A sum of squares for the transverse-field Ising model on an infinite stub chain

Each site has a spin ½ with Pauli matrices X, Y, Z, and a string is a product of these. H is the sum of h over all shifts of the site numbers by multiples of 3. Enclose the ground-state energy per cell, e₀, for
  (a) h = 3Z₁Z₂ + 3Z₁Z₃ − Z₃Z₄ − 3X₁ − 3X₂ − 2X₃
  (b) h = Z₁Z₂ + 2Z₁Z₃ + 2Z₃Z₄ − 5X₁ − X₂ − 4X₃

Bounds are rounded outwards (lower ones down, upper ones up). Unless stated otherwise, percentages come from the rounded numbers as printed.

(a) Giving each term its own lowest eigenvalue, e₀ ≥ −15. The aim is to write the energy as a constant plus squares A†A, whose means cannot be negative. H is unchanged by shifts. Average the ground state over them, and write ≃ between operators that then have equal means. In A†A, two strings with real coefficients leave a cross term only if they commute, and a relative factor i reverses that. Take
  A₁ = 10 + 2Z₁Z₃ + Z₃Z₄ − 11X₁ + 3iZ₁Y₂ + 4iY₁Z₃ + 3Z₁Z₄
    A₁†A₁ = 260 + 134Z₁Z₃ + 32Z₃Z₄ − 204X₁ + 64Z₁Z₄ + 2X₁Z₃Z₄ − 66Y₁Y₂
  A₂ = 10 + 6Z₁Z₃ − 2Z₃Z₄ − 9X₃ − 3iY₃Z₄ − 2Z₁Z₄
    A₂†A₂ = 234 + 128Z₁Z₃ − 118Z₃Z₄ − 168X₃ − 64Z₁Z₄
  A₃ = 3Z₁ + 4Z₂ − iY₁ − 3iY₂
    A₃†A₃ = 35 + 24Z₁Z₂ − 6X₁ − 24X₂ + 6Y₁Y₂
Let W = A₁†A₁ + A₂†A₂ + 11A₃†A₃, and compare it with the energy term by term:
operator | coefficient in W | in 90h
Z₁Z₂ | 11·24 = 264 | 270
Z₁Z₃ | 134 + 128 = 262 | 270
Z₃Z₄ | 32 − 118 = −86 | −90
X₁ | −204 + 11·(−6) = −270 | −270
X₂ | 11·(−24) = −264 | −270
X₃ | −168 | −180
Z₁Z₄ | 64 − 64 = 0 | 0
X₁Z₃Z₄ | 2 | 0
Y₁Y₂ | −66 + 11·6 = 0 | 0
1 | 260 + 234 + 11·35 = 879 | 0
So 90h ≃ W − 879 + 6Z₁Z₂ + 8Z₁Z₃ − 4Z₃Z₄ − 6X₂ − 12X₃ − 2X₁Z₃Z₄. As ⟨W⟩ ≥ 0 and no string's mean exceeds 1 in size, e₀ ≥ (−879 − 6 − 8 − 4 − 6 − 12 − 2)/90 = −917/90 ≥ −10.1889.

For an upper bound, take the state (unnormalized, with Z = 1 on ↑), repeated every three sites:
  2|↑↑↑⟩ + 3|↑↑↓⟩ + 3|↑↓↑⟩ + 6|↑↓↓⟩ + 6|↓↑↑⟩ + 3|↓↑↓⟩ + 3|↓↓↑⟩ + 2|↓↓↓⟩ on sites 1, 2 and 3, with ⟨X₁⟩ = 21/29, ⟨Z₁⟩ = ⟨Z₃⟩ = 0, ⟨X₂⟩ = ⟨X₃⟩ = 24/29, ⟨Z₁Z₂⟩ = ⟨Z₁Z₃⟩ = −16/29
A term's mean is the product of its parts' means in the blocks. This gives ⟨h⟩ = 3·(−16/29) + 3·(−16/29) − 3·(21/29) − 3·(24/29) − 2·(24/29) = −279/29 ≤ −9.6206.

Hence −10.1889 ≤ e₀ ≤ −9.6206, a gap of 5.9% of the trial energy's depth below the spectrum's mean (at 0). A ring of 12 sites gives −9.823 (uncertified). Of the unrounded lower bound's slack in that ring, in shares rounded to add up, the squares in turn hold 32%, 23%, 2%, and the leftover terms 43%.

(b) Term by term, e₀ ≥ −15. Average as before. Take
  A₁ = 3 + 9Z₁Z₃ − 8iZ₁Y₃ + 2Z₁Z₄
    A₁†A₁ = 158 + 54Z₁Z₃ + 12Z₁Z₄ − 144X₃ + 36Z₃Z₄
  A₂ = 12 + 3Z₃Z₄ + 2Z₄Z₅ − 11X₄ − Z₁Z₄
    A₂² = 279 + 72Z₃Z₄ + 48Z₄Z₅ − 264X₄ − 24Z₁Z₄ + 12Z₃Z₅ − 6Z₁Z₃ − 4Z₁Z₅ ≃ 279 + 72Z₃Z₄ + 48Z₁Z₂ − 264X₁ − 24Z₁Z₄ + 12Z₃Z₅ − 6Z₁Z₃ − 4Z₁Z₅
  A₃ = 6 + 2Z₄Z₅ − 6X₅ − Z₃Z₅
    A₃² = 77 + 24Z₄Z₅ − 72X₅ − 12Z₃Z₅ − 4Z₃Z₄ ≃ 77 + 24Z₁Z₂ − 72X₂ − 12Z₃Z₅ − 4Z₃Z₄
  A₄ = 7Z₁ + 3Z₃ − 6iY₁
    A₄†A₄ = 94 + 42Z₁Z₃ − 84X₁
Let W = 2A₁†A₁ + A₂² + A₃² + A₄†A₄:
operator | in W | in 72h
Z₁Z₂ | 48 + 24 = 72 | 72
Z₁Z₃ | 2·54 − 6 + 42 = 144 | 144
Z₃Z₄ | 2·36 + 72 − 4 = 140 | 144
X₁ | −264 − 84 = −348 | −360
X₂ | −72 | −72
X₃ | 2·(−144) = −288 | −288
Z₁Z₄ | 2·12 − 24 = 0 | 0
Z₃Z₅ | 12 − 12 = 0 | 0
Z₁Z₅ | −4 | 0
1 | 2·158 + 279 + 77 + 94 = 766 | 0
So 72h ≃ W − 766 + 4Z₃Z₄ − 12X₁ + 4Z₁Z₅. Thus e₀ ≥ (−766 − 4 − 12 − 4)/72 = −131/12 ≥ −10.9167.

For an upper bound, start from the state with X₁ = X₂ = X₃ = 1, repeated every three sites. With c = cos θ and s = sin θ, U = exp(iθG/2) has U†PU = cP + i·sPG if P anticommutes with G. Apply U, with all its repeats, in turn for
  G = Z₃Y₄, c₁ = 40/41, s₁ = −9/41
  G = Z₁Y₃, c₂ = 40/41, s₂ = −9/41
  G = Z₁Y₂, c₃ = 40/41, s₃ = −9/41
Only products of the fixed strings have nonzero means in the starting state, so ⟨Z₁Z₂⟩ = s₃ = −9/41, ⟨Z₁Z₃⟩ = c₁s₂ = −360/1681, ⟨Z₃Z₄⟩ = s₁c₂ = −360/1681, ⟨X₁⟩ = c₁c₂c₃ = 64000/68921, ⟨X₂⟩ = c₃ = 40/41, ⟨X₃⟩ = c₁c₂ = 1600/1681. This gives ⟨h⟩ = −9/41 + 2·(−360/1681) + 2·(−360/1681) − 5·(64000/68921) − 40/41 − 4·(1600/1681) ≤ −10.5020.

Hence −10.9167 ≤ e₀ ≤ −10.5020, a gap of 3.9% of the trial energy's depth below the spectrum's mean (at 0). A ring of 12 sites gives −10.545. The squares hold 14%, 28%, 7%, 22%, and the leftover terms 29%.